A one-dimensional cluster A₃B₂ with contact forces

The real line holds three bosons A of mass 4 and two bosons B of mass 3. H = Σpᵢ²/2mᵢ + Σgᵢⱼδ(xᵢ − xⱼ) over ten pairs (ħ = 1), where g(AA) = 1, g(AB) = −3 and g(BB) = −4. Is A₃B₂ stable, and where is the bottom E of its spectrum?

Decimal bounds, including those on the margin of stability, are rounded outwards (lower ones down, upper ones up). Percentages come from the printed bounds.

A pair of reduced mass μ has the cusp exp(−κ|x|), with κ = −μg: κ(AA) = −1 × 2 = −2, κ(AB) = 3 × 12/7 = 36/7 and κ(BB) = 4 × 3/2 = 6. So AB is bound at −½ × 36/7 × 3 = −54/7 and B₂ is bound at −½ × 6 × 4 = −12.

Hall–Post: the internal kinetic energy is the sum of the pairs' relative ones with weights (mᵢ + mⱼ)/18, and each weight divides that pair's energy. Dropping the AA repulsion leaves E ≥ −6 × (54/7)/(7/18) − 12/(1/3) = −7596/49 ≥ −155.0205.

Barta: E is at least the least Hψ/ψ of any positive ψ. The product ψ of the ten cusps cancels every δ, and decays in each gap at the rate a = Σκ of the pairs spanning it. With vᵢ = −∂ᵢ ln ψ/mᵢ, the six orderings up to reflection have
ordering | a | v | Hψ/ψ = −Σ½mv² | probability, rounded to sum to 1
AAABB | 44/7, 116/7, 216/7, 150/7 | −11/7, −18/7, −25/7, 22/7, 50/7 | −242/49 − 648/49 − 1250/49 − 726/49 − 3750/49 = −6616/49 | 0.0735
AABAB | 44/7, 116/7, 122/7, 150/7 | −11/7, −18/7, −2/7, −1, 50/7 | −242/49 − 648/49 − 6/49 − 2 − 3750/49 = −4744/49 | 0.1301
AABBA | 44/7, 116/7, 122/7, 44/7 | −11/7, −18/7, −2/7, 26/7, 11/7 | −242/49 − 648/49 − 6/49 − 1014/49 − 242/49 = −2152/49 | 0.4436
ABAAB | 44/7, 122/7, 122/7, 150/7 | −11/7, −26/7, 0, −1, 50/7 | −242/49 − 1014/49 − 2 − 3750/49 = −5104/49 | 0.1237
ABABA | 44/7, 122/7, 122/7, 44/7 | −11/7, −26/7, 0, 26/7, 11/7 | −242/49 − 1014/49 − 1014/49 − 242/49 = −2512/49 | 0.2109
BAAAB | 150/7, 122/7, 122/7, 150/7 | −50/7, 1, 0, −1, 50/7 | −3750/49 − 2 − 2 − 3750/49 = −7696/49 | 0.0182
The least value, in BAAAB, proves E ≥ −7696/49 ≥ −157.0613. The probabilities go as 1/Πa, halved for ABABA and BAAAB with no separate mirror image, and averaging with their unrounded values gives E ≤ −68.5538.

The v need not be a gradient. Squaring ∂ᵢ + mᵢvᵢ proves E ≥ −max Σ½mv² whenever the separation speeds of two neighbours, before and after their exchange, add up to at least −2g: −2 for AA, 6 for AB and 8 for BB. The optimum rounds to this, with v reversed and negated in mirror images.
ordering | v | Σ½mv²
AAABB | −0.9, −1.9, −2.9, 1.79, 5.79 | 80.7523
AABAB | −1.86, −2.86, −0.67, 0.64, 6.1 | 80.58595
AABBA | −2.39, −3.39, −0.71, 3.29, 3.83 | 80.7385
ABAAB | −2.87, −2.93, 0.88, −0.12, 5.75 | 80.5225
ABABA | −3.45, −3.32, 0, 3.32, 3.45 | 80.6772
BAAAB | −5.06, 1, 0, −1, 5.06 | 80.8108
In AABBA, for instance, AA has 2 × (−1) = −2, AB has 2.68 + 3.32 = 6 with ABABA, BB has 2 × 4 = 8 and BA has 0.54 + 5.46 = 6 with AABAB. Hence E ≥ −80.8108.

For an upper bound, let the rate in a gap depend freely on the two groups that it separates: a = 10.3 for A–A₂B₂, 18.9 for B–A₃B, 19.7 for A₂–AB₂, 20.2 for AB–A₂B and 27.6 for B₂–A₃.
ordering | probability | v | Σ½mv² | contacts Σga
AAABB | 0.1283 | −2.575, −2.35, −1.975, 2.9, 6.3 | 104.3 | 10.3 + 19.7 − 82.8 − 75.6 = −128.4
AABAB | 0.1754 | −2.575, −2.35, −1/6, 0.325, 6.3 | 84.09 | 10.3 − 59.1 − 60.6 − 56.7 = −166.1
AABBA | 0.3218 | −2.575, −2.35, −1/6, 3.3, 2.575 | 53.94 | 10.3 − 59.1 − 80.8 − 30.9 = −160.5
ABAAB | 0.1710 | −2.575, −3.3, 0, 0.325, 6.3 | 89.34 | −30.9 − 60.6 + 20.2 − 56.7 = −128
ABABA | 0.1569 | −2.575, −3.3, 0, 3.3, 2.575 | 59.19 | −30.9 − 60.6 − 60.6 − 30.9 = −183
BAAAB | 0.0466 | −6.3, −0.325, 0, 0.325, 6.3 | 119.5 | −56.7 + 20.2 + 20.2 − 56.7 = −73
The unrounded entries give E ≤ −75.6365, and sums of 3, 8 and 24 such functions, with identical particles told apart and then symmetrized, give −76.1621, −76.9153 and −77.2554 (3.7 s).

Against E ≤ −77.2554, relative gaps are 101% for Hall–Post, 103% for Barta and 4.4% for the unrounded v, whose bound is −80.6680 (10 ms). Dropping the AA repulsion lowers that to −94.544. Uncertified, the optimum's multipliers (and the trial state) give probability 0.240 (0.290) to AABBA, 0.201 (0.190) to AABAB and 0.187 (0.178) to ABAAB, the trial state's three likeliest orderings, while ⟨δ⟩ is 3.74 (4.49) for AA, 7.53 (7.33) for AB and 9.26 (9.06) for BB.

The same bound on the fragments gives thresholds of at least −59.7284 for A + A₂B₂, at least −36.4532 for A₂ + AB₂, at least −22.6166 for AB + A₂B, at least −21.1750 for B + A₃B and −12 for B₂ + A₃. So A₃B₂ is stable, by at least 17.5270, or about 23% of |E|.